A ring of 25 squares around 1/6 of a flux quantum

· A B C · · ·
· D E F G H I
· J K ○ ○ L ·
M N O ○ P Q ·
R S T U V W ·
· X Y · · · ·

A flux f = 1/6 threads the hole ○, and the lettered unit squares are field-free, with Neumann walls. Bound the lowest eigenvalue λ₁ of the continuum magnetic Laplacian.

Bounds, including those on the difference between two levels, are rounded outwards (lower ones down, upper ones up). Gaps and that difference come from the printed bounds.

For an upper bound, let ψ have constant modulus, and let its phase change only across the strips from the hole to the outside: G, L and U of length 1; CF, JK, PQ and PV of length 2; MNO of length 3. They cross at right angles in P, and add like resistors, to Σ1/length = 16/3, so λ₁ ≤ (π/3)²/(25×16/3) ≤ 0.00823.

From below, split ψ into its means on the squares and a remainder, which costs at least π². That gives 1/λ₁ ≤ 1/a + 1/π², where a is the lowest level of the squares' graph Laplacian, with the phase π/3 on TU. Less 0.00459, that matrix has these Gaussian pivots:

square | neighbours | diagonal | pivot
A | B D | 1.99541 | 1.995
B | A C E | 2.99541 | 2.494
C | B F | 1.99541 | 1.594
D | A E J | 2.99541 | 2.368
E | B D F K | 3.99541 | 2.832
F | C E G | 2.99541 | 1.748
G | F H | 1.99541 | 1.423
H | G I L | 2.99541 | 2.293
I | H | 0.99541 | 0.559
J | D K N | 2.99541 | 2.392
K | E J O | 2.99541 | 1.718
L | H Q | 1.99541 | 1.193
M | N R | 1.99541 | 1.995
N | J M O S | 3.99541 | 2.891
O | K N T | 2.99541 | 1.791
P | Q V | 1.99541 | 1.995
Q | L P W | 2.99541 | 1.643
R | M S | 1.99541 | 1.377
S | N R T X | 3.99541 | 2.423
T | O S U Y | 3.99541 | 2.639
U | T V | 1.99541 | 1.617
V | P U W | 2.99541 | 1.712
W | Q V | 1.99541 | 0.370
X | S Y | 1.99541 | 1.363
Y | T X | 1.99541 | 6.9×10⁻⁵

All 25 are positive, so a > 0.00459 and λ₁ ≥ 0.00458. On Crouzeix–Raviart triangles of diameter h:

h | edges | Liu's bound | linear Ritz | gap/Ritz | time
1 | 167 | 0.00502 | 0.00631 | 20% | 20 ms
1/2 | 634 | 0.00534 | 0.00586 | 8.9% | 50 ms
1/4 | 2468 | 0.00547 | 0.00569 | 3.9% | 80 ms
1/8 | 9736 | 0.005537 | 0.005619 | 1.5% | 0.4 s

Given Liu's bound on a higher level, Lehmann–Goerisch with quartic elements encloses two.

f | graph bound | given | λ₁ | λ₂ | strips' bound
1/16 | 0.000652 | λ₃ ≥ 0.232 | 0.0007926 to 0.0007927 | 0.1666 to 0.1667 | 3π²/25600 ≤ 0.00116
1/8 | 0.00258 | λ₃ ≥ 0.247 | 0.003154 to 0.003155 | 0.1525 to 0.1526 | 3π²/6400 ≤ 0.00463
1/6 | 0.00458 | λ₃ ≥ 0.258 | 0.005577 to 0.005578 | 0.1418 to 0.1419 | π²/1200 ≤ 0.00823
1/4 | 0.0100 | λ₃ ≥ 0.281 | 0.01231 to 0.01233 | 0.1200 to 0.1201 | 3π²/1600 ≤ 0.0186
3/8 | 0.0211 | λ₃ ≥ 0.311 | 0.02594 to 0.02596 | 0.09092 to 0.09093 | 27π²/6400 ≤ 0.0417
7/16 | 0.0263 | λ₃ ≥ 0.321 | 0.03252 to 0.03253 | 0.08036 to 0.08037 | 147π²/25600 ≤ 0.0567
1/2 | 0.0287 | λ₃ ≥ 0.324 | 0.03554 to 0.03555 | 0.07600 to 0.07601 | 3π²/400 ≤ 0.0741

At f = 1/2 they avoid crossing by 0.0404 to 0.0405, and the lower quartic state has these probabilities, in percent and uncertified:

  · 5.6 5.1 4.3   ·   ·   ·
  · 5.7 5.2 3.7 1.7 0.5 0.3
  · 6.0 5.7   ○   ○ 0.1   ·
6.7 6.3 5.7   ○ 0.9 0.4   ·
6.7 6.3 5.4 3.3 1.5 0.9   ·
  · 6.2 5.8   ·   ·   ·   ·